Weighted Anderson clusters for a spin-(½, 2, ½, 1) Heisenberg strip with four sites, one square and two hexagons per cell

Each cell n ∈ ℤ has spins aₙ, bₙ, cₙ and dₙ of lengths ½, 2, ½ and 1 (ħ = 1), and

H = Σₙ [2 (aₙ·bₙ + bₙ·cₙ + bₙ·aₙ₊₁ + cₙ·bₙ₊₁) + aₙ·dₙ + dₙ·cₙ₊₁].

Bound the ground-state energy per cell, e, by sharing each coupling among its copies in a finite cluster, equally and then optimally.

Gaps and percentage ranges come from the printed, rounded bounds, and the ranges are rounded outwards (lower ends down, upper ends up).

If the translates of K add up to H, then e is at least K's lowest level. All bounds are verified and rounded outwards. On the consecutive sites b₁, c₁, d₁, a₂, b₂, c₂, d₂ (written b₁…d₂), equal shares give

K = 2 (a₂·b₂ + b₁·a₂ + c₁·b₂) + b₁·c₁ + b₂·c₂ + a₂·d₂ + d₁·c₂.

The lowest sectors of K begin at −9.902 for total spin 3/2 (59 multiplets), −10.390 for 5/2 (64), −10.816 for 7/2 (54) and −11.173 for 9/2 (36). So e ≥ −11.173.

The lowest multiplet has ⟨b₁·c₁⟩ = −1.08 and ⟨b₂·c₂⟩ = −1.25. To first order, moving part of a positive coupling to a copy with a higher mean raises the level. Optimizing and rounding gives

K = 2 a₂·b₂ + 1.25 b₁·c₁ + 0.75 b₂·c₂ + a₂·d₂ + d₁·c₂ + 2 b₁·a₂ + 2 c₁·b₂.

The lowest sectors of K begin at −9.870 for total spin 3/2, −10.356 for 5/2, −10.803 for 7/2 and −11.1483 for 9/2. So e ≥ −11.149.

Matrix-product states of bond dimension χ give e ≤ −10.089 (χ = 2), −10.582 (χ = 4), −10.673 (χ = 8) and −10.677 (χ = 16 to 48). For 7 of the 12 clusters tried, picked by their results, the table has the lower bound with equal shares, that level's total spin, and the bound with optimized shares. A gap is the distance to −10.677 as a fraction of |e| ≈ 10.677.

cluster | spins | states | equal shares | total spin | gap | optimized | gap | time
c₁…a₃ | 7 | 720 | −12.456 | 2 | 17% | −12.456 | 17% | 0.02 s
a₁…c₂ | 7 | 1200 | −11.525 | 3 | 7.9% | −11.421 | 7.0% | 0.06 s
b₁…d₂ | 7 | 1800 | −11.173 | 9/2 | 4.6% | −11.149 | 4.4% | 0.05 s
d₁…b₃ | 7 | 1800 | −11.173 | 9/2 | 4.6% | −11.149 | 4.4% | 0.05 s
b₁…a₃ | 8 | 3600 | −11.324 | 4 | 6.1% | −11.140 | 4.3% | 0.1 s
a₁…a₃ | 9 | 7200 | −11.471 | 7/2 | 7.4% | −11.138 | 4.3% | 0.3 s
c₁…d₃ | 10 | 21600 | −11.350 | 9/2 | 6.3% | −10.860 | 1.7% | 1 s

So −10.860 ≤ e ≤ −10.677. The lower bound comes from the row c₁…d₃, whose shares are listed below.

On c₁…d₃, the rounded shares below, listed from left to right, prove e ≥ −10.860. At the optimum, some state of the lowest level gives all copies of a term one mean. The means are uncertified.

term | copies' means at equal shares | new shares | common mean at the optimum | trial state
aₙ·bₙ | −1.37, −1.04 | 0.11, 1.89 | −1.222 | −1.209
bₙ·cₙ | −1.16, −1.42 | 1.9, 0.1 | −1.231 | −1.209
aₙ·dₙ | −0.54, −0.42 | 0.02, 0.98 | −0.496 | −0.506
dₙ·cₙ₊₁ | −0.48, −0.53 | 0.98, 0.02 | −0.499 | −0.506
bₙ·aₙ₊₁ | −1.35 | 2 | −1.244 | −1.208
cₙ·bₙ₊₁ | −1.45, −1.24 | 0.11, 1.89 | −1.234 | −1.208

The classical energy is −9, so fluctuations deepen it by 18.6 to 20.7%. Linear spin-wave theory gives −10.6376, above [−10.860, −10.677].

With coupling J on aₙ·bₙ, bₙ·cₙ, bₙ·aₙ₊₁ and cₙ·bₙ₊₁, the cluster b₁…d₂ has these rounded best shares. The upper bounds use χ ≤ 16.

J | equal-share bound | shares of bₙ·cₙ | e ≥ | e ≤
0.5 | −3.924 | 0.1, 0.4 | −3.903 | −3.605
1 | −6.257 | 0.45, 0.55 | −6.255 | −5.892
3 | −16.196 | 2.25, 0.75 | −16.103 | −15.529
4 | −21.256 | 3, 1 | −21.072 | −20.400